A sum of squares for six Majorana fermions with six couplings

The γᵢ are Hermitian, with γᵢγⱼ + γⱼγᵢ = 2δᵢⱼ, and act on 8 states, of both fermion parities. A string is a Hermitian product such as iγ₁γ₂, and squares to 1. Enclose the lowest eigenvalue E₀ of
  (a) H = iγ₁γ₃ − iγ₃γ₄ + γ₁γ₃γ₄γ₆ − γ₁γ₄γ₅γ₆ + γ₂γ₃γ₄γ₅ − γ₂γ₃γ₅γ₆
  (b) H = iγ₁γ₃ − 2iγ₃γ₄ + γ₁γ₃γ₄γ₆ + γ₁γ₄γ₅γ₆ − γ₂γ₃γ₄γ₅ − 2γ₂γ₃γ₅γ₆
  (c) H = 3iγ₁γ₃ − 2iγ₃γ₄ + 2γ₁γ₃γ₄γ₆ + 3γ₁γ₄γ₅γ₆ − 3γ₂γ₃γ₄γ₅ − 3γ₂γ₃γ₅γ₆

Bounds are rounded outwards (lower ones down, upper ones up). Unless stated otherwise, percentages come from the rounded numbers as printed.

(a) Giving each term its own lowest eigenvalue, E₀ ≥ −6. The aim is to write the energy as a constant plus squares A†A, whose means cannot be negative. Take
  A₁ = 3 + iγ₁γ₃ − 2iγ₃γ₄ + γ₁γ₃γ₄γ₆ − 2γ₁γ₄γ₅γ₆ + γ₁γ₂γ₄γ₅
    A₁² = 20 + 6iγ₁γ₃ − 12iγ₃γ₄ + 6γ₁γ₃γ₄γ₆ − 12γ₁γ₄γ₅γ₆ + 6γ₁γ₂γ₄γ₅ − 2iγ₄γ₆ + 4iγ₁γ₆ + 2γ₂γ₃γ₅γ₆
  A₂ = iγ₁γ₃ − 2iγ₃γ₄ − 10γ₁γ₃γ₄γ₆ + 3γ₂γ₃γ₅γ₆ + 3iγ₄γ₆ + 7γ₁γ₂γ₄γ₅ + 6γ₁γ₂γ₅γ₆
    A₂² = 208 + 20iγ₄γ₆ + 36γ₁γ₃γ₄γ₆ + 120γ₂γ₃γ₄γ₅ − 140γ₂γ₃γ₅γ₆ − 40iγ₁γ₆ − 24iγ₁γ₂γ₃γ₄γ₅γ₆ − 60γ₁γ₂γ₄γ₅ + 60iγ₁γ₃
Let W = 10A₁² + A₂², and compare it with the energy term by term:
operator | coefficient in W | in 120H
iγ₁γ₃ | 10·6 + 60 = 120 | 120
iγ₃γ₄ | 10·(−12) = −120 | −120
γ₁γ₃γ₄γ₆ | 10·6 + 36 = 96 | 120
γ₁γ₄γ₅γ₆ | 10·(−12) = −120 | −120
γ₂γ₃γ₄γ₅ | 120 | 120
γ₂γ₃γ₅γ₆ | 10·2 − 140 = −120 | −120
γ₁γ₂γ₄γ₅ | 10·6 − 60 = 0 | 0
iγ₄γ₆ | 10·(−2) + 20 = 0 | 0
iγ₁γ₆ | 10·4 − 40 = 0 | 0
iγ₁γ₂γ₃γ₄γ₅γ₆ | −24 | 0
1 | 10·20 + 208 = 408 | 0
So 120H = W − 408 + 24γ₁γ₃γ₄γ₆ + 24iγ₁γ₂γ₃γ₄γ₅γ₆. As ⟨W⟩ ≥ 0 and no string's mean exceeds 1 in size, E₀ ≥ (−408 − 24 − 24)/120 = −19/5 = −3.8.

For an upper bound, start from the state with iγ₃γ₄ = iγ₂γ₅ = iγ₁γ₆ = 1. With c = cos θ and s = sin θ, U = exp(iθG/2) has U†PU = cP + i·sPG if P anticommutes with G. Apply U in turn for
  G = iγ₃γ₅, c₁ = 15/17, s₁ = 8/17
  G = iγ₄γ₆, c₂ = 15/17, s₂ = 8/17
  G = γ₁γ₂γ₄γ₅, c₃ = 12/13, s₃ = −5/13
Only products of the fixed strings have nonzero means in the starting state, so ⟨iγ₁γ₃⟩ = c₂s₃ = −75/221, ⟨iγ₃γ₄⟩ = c₁c₂c₃ = 2700/3757, ⟨γ₁γ₃γ₄γ₆⟩ = −c₁ = −15/17, ⟨γ₁γ₄γ₅γ₆⟩ = s₁c₃ = 96/221, ⟨γ₂γ₃γ₄γ₅⟩ = −c₂c₃ = −180/221, ⟨γ₂γ₃γ₅γ₆⟩ = s₂ = 8/17. This gives ⟨H⟩ = −75/221 − 2700/3757 − 15/17 − 96/221 − 180/221 − 8/17 ≤ −3.6598.

Hence −3.8 ≤ E₀ ≤ −3.6598, a gap of 3.8% of the trial energy's depth below the spectrum's mean (at 0). Numerically (uncertified) E₀ ≈ −3.6853, so the lower bound has 82% of the slack. Of the unrounded lower bound's slack in the ground state, in shares rounded to add up, the squares in turn hold 75%, 5%, and the leftover terms 20%.

(b) Term by term, E₀ ≥ −8. Take
  A₁ = 4 + 2γ₁γ₃γ₄γ₆ + 2γ₁γ₄γ₅γ₆ + iγ₂γ₅
    A₁² = 25 + 16γ₁γ₃γ₄γ₆ + 16γ₁γ₄γ₅γ₆ + 8iγ₂γ₅ + 4iγ₁γ₂γ₃γ₄γ₅γ₆
  A₂ = 4γ₃ − iγ₁ − 2iγ₄ + γ₂γ₄γ₅ + 2γ₂γ₅γ₆
    A₂†A₂ = 26 + 8iγ₁γ₃ − 16iγ₃γ₄ − 8γ₂γ₃γ₄γ₅ − 16γ₂γ₃γ₅γ₆ − 4iγ₂γ₅
Let W = A₁² + 2A₂†A₂:
operator | in W | in 16H
iγ₁γ₃ | 2·8 = 16 | 16
iγ₃γ₄ | 2·(−16) = −32 | −32
γ₁γ₃γ₄γ₆ | 16 | 16
γ₁γ₄γ₅γ₆ | 16 | 16
γ₂γ₃γ₄γ₅ | 2·(−8) = −16 | −16
γ₂γ₃γ₅γ₆ | 2·(−16) = −32 | −32
iγ₂γ₅ | 8 + 2·(−4) = 0 | 0
iγ₁γ₂γ₃γ₄γ₅γ₆ | 4 | 0
1 | 25 + 2·26 = 77 | 0
So 16H = W − 77 − 4iγ₁γ₂γ₃γ₄γ₅γ₆. Thus E₀ ≥ (−77 − 4)/16 = −81/16 = −5.0625.

For an upper bound, start from the state with iγ₃γ₄ = iγ₁γ₆ = 1, iγ₂γ₅ = −1. Apply U in turn for
  G = iγ₄γ₆, c₁ = 4/5, s₁ = −3/5
  G = iγ₃γ₅, c₂ = 12/13, s₂ = −5/13
  G = γ₁γ₂γ₄γ₅, c₃ = 24/25, s₃ = 7/25
Then ⟨iγ₁γ₃⟩ = −c₁s₃ = −28/125, ⟨iγ₃γ₄⟩ = c₁c₂c₃ = 1152/1625, ⟨γ₁γ₃γ₄γ₆⟩ = −c₂ = −12/13, ⟨γ₁γ₄γ₅γ₆⟩ = s₂c₃ = −24/65, ⟨γ₂γ₃γ₄γ₅⟩ = c₁c₃ = 96/125, ⟨γ₂γ₃γ₅γ₆⟩ = −s₁ = 3/5. This gives ⟨H⟩ = −28/125 − 2·(1152/1625) − 12/13 − 24/65 − 96/125 − 2·(3/5) = −7966/1625 ≤ −4.9021.

Hence −5.0625 ≤ E₀ ≤ −4.9021, a gap of 3.3% of the trial energy's depth below the spectrum's mean (at 0). Numerically E₀ ≈ −4.9452, so the lower bound has 73% of the slack. The squares hold 53%, 47%, and the leftover terms 0%.

(c) Term by term, E₀ ≥ −16. Take
  A₁ = 6 + 3γ₁γ₃γ₄γ₆ + 5γ₁γ₄γ₅γ₆ + 2iγ₁γ₃γ₅γ₆ + 2iγ₃γ₄γ₅γ₆
    A₁†A₁ = 78 + 36γ₁γ₃γ₄γ₆ + 60γ₁γ₄γ₅γ₆ + 12iγ₄γ₅ + 12iγ₁γ₅ − 20iγ₃γ₄ + 20iγ₁γ₃
  A₂ = 10γ₃ − 3γ₅ − 4iγ₁ − 2iγ₄ + 6γ₂γ₄γ₅ + 6γ₂γ₅γ₆
    A₂†A₂ = 201 + 80iγ₁γ₃ − 40iγ₃γ₄ − 120γ₂γ₃γ₄γ₅ − 120γ₂γ₃γ₅γ₆ − 24iγ₁γ₅ − 12iγ₄γ₅ − 24iγ₂γ₅
Let W = 2A₁†A₁ + A₂†A₂:
operator | in W | in 40H
iγ₁γ₃ | 2·20 + 80 = 120 | 120
iγ₃γ₄ | 2·(−20) − 40 = −80 | −80
γ₁γ₃γ₄γ₆ | 2·36 = 72 | 80
γ₁γ₄γ₅γ₆ | 2·60 = 120 | 120
γ₂γ₃γ₄γ₅ | −120 | −120
γ₂γ₃γ₅γ₆ | −120 | −120
iγ₄γ₅ | 2·12 − 12 = 12 | 0
iγ₁γ₅ | 2·12 − 24 = 0 | 0
iγ₂γ₅ | −24 | 0
1 | 2·78 + 201 = 357 | 0
So 40H = W − 357 + 8γ₁γ₃γ₄γ₆ − 12iγ₄γ₅ + 24iγ₂γ₅. Thus E₀ ≥ (−357 − 8 − 12 − 24)/40 = −10.025.

For an upper bound, start from the uniform mixture with γ₂γ₃γ₅γ₆ = 1, γ₁γ₄γ₅γ₆ = −1. Apply U in turn for
  G = iγ₄γ₆, c₁ = 21/29, s₁ = 20/29
  G = iγ₃γ₅, c₂ = 4/5, s₂ = 3/5
  G = γ₁γ₂γ₅γ₆, c₃ = 12/13, s₃ = 5/13
  G = γ₁γ₃γ₅γ₆, c₄ = 24/25, s₄ = −7/25
Then ⟨iγ₁γ₃⟩ = −c₁s₃ = −105/377, ⟨iγ₃γ₄⟩ = −c₂c₃s₄ = 336/1625, ⟨γ₁γ₃γ₄γ₆⟩ = −s₂c₄ = −72/125, ⟨γ₁γ₄γ₅γ₆⟩ = −c₂c₃c₄ = −1152/1625, ⟨γ₂γ₃γ₄γ₅⟩ = s₁ = 20/29, ⟨γ₂γ₃γ₅γ₆⟩ = c₁c₃c₄ = 6048/9425. This gives ⟨H⟩ = 3·(−105/377) − 2·(336/1625) + 2·(−72/125) + 3·(−1152/1625) − 3·(20/29) − 3·(6048/9425) ≤ −8.5219.

Hence −10.025 ≤ E₀ ≤ −8.5219, a gap of 18% of the trial energy's depth below the spectrum's mean (at 0). Numerically E₀ ≈ −9.5363, so the upper bound has 67% of the slack. The squares hold 11%, 21%, and the leftover terms 68%.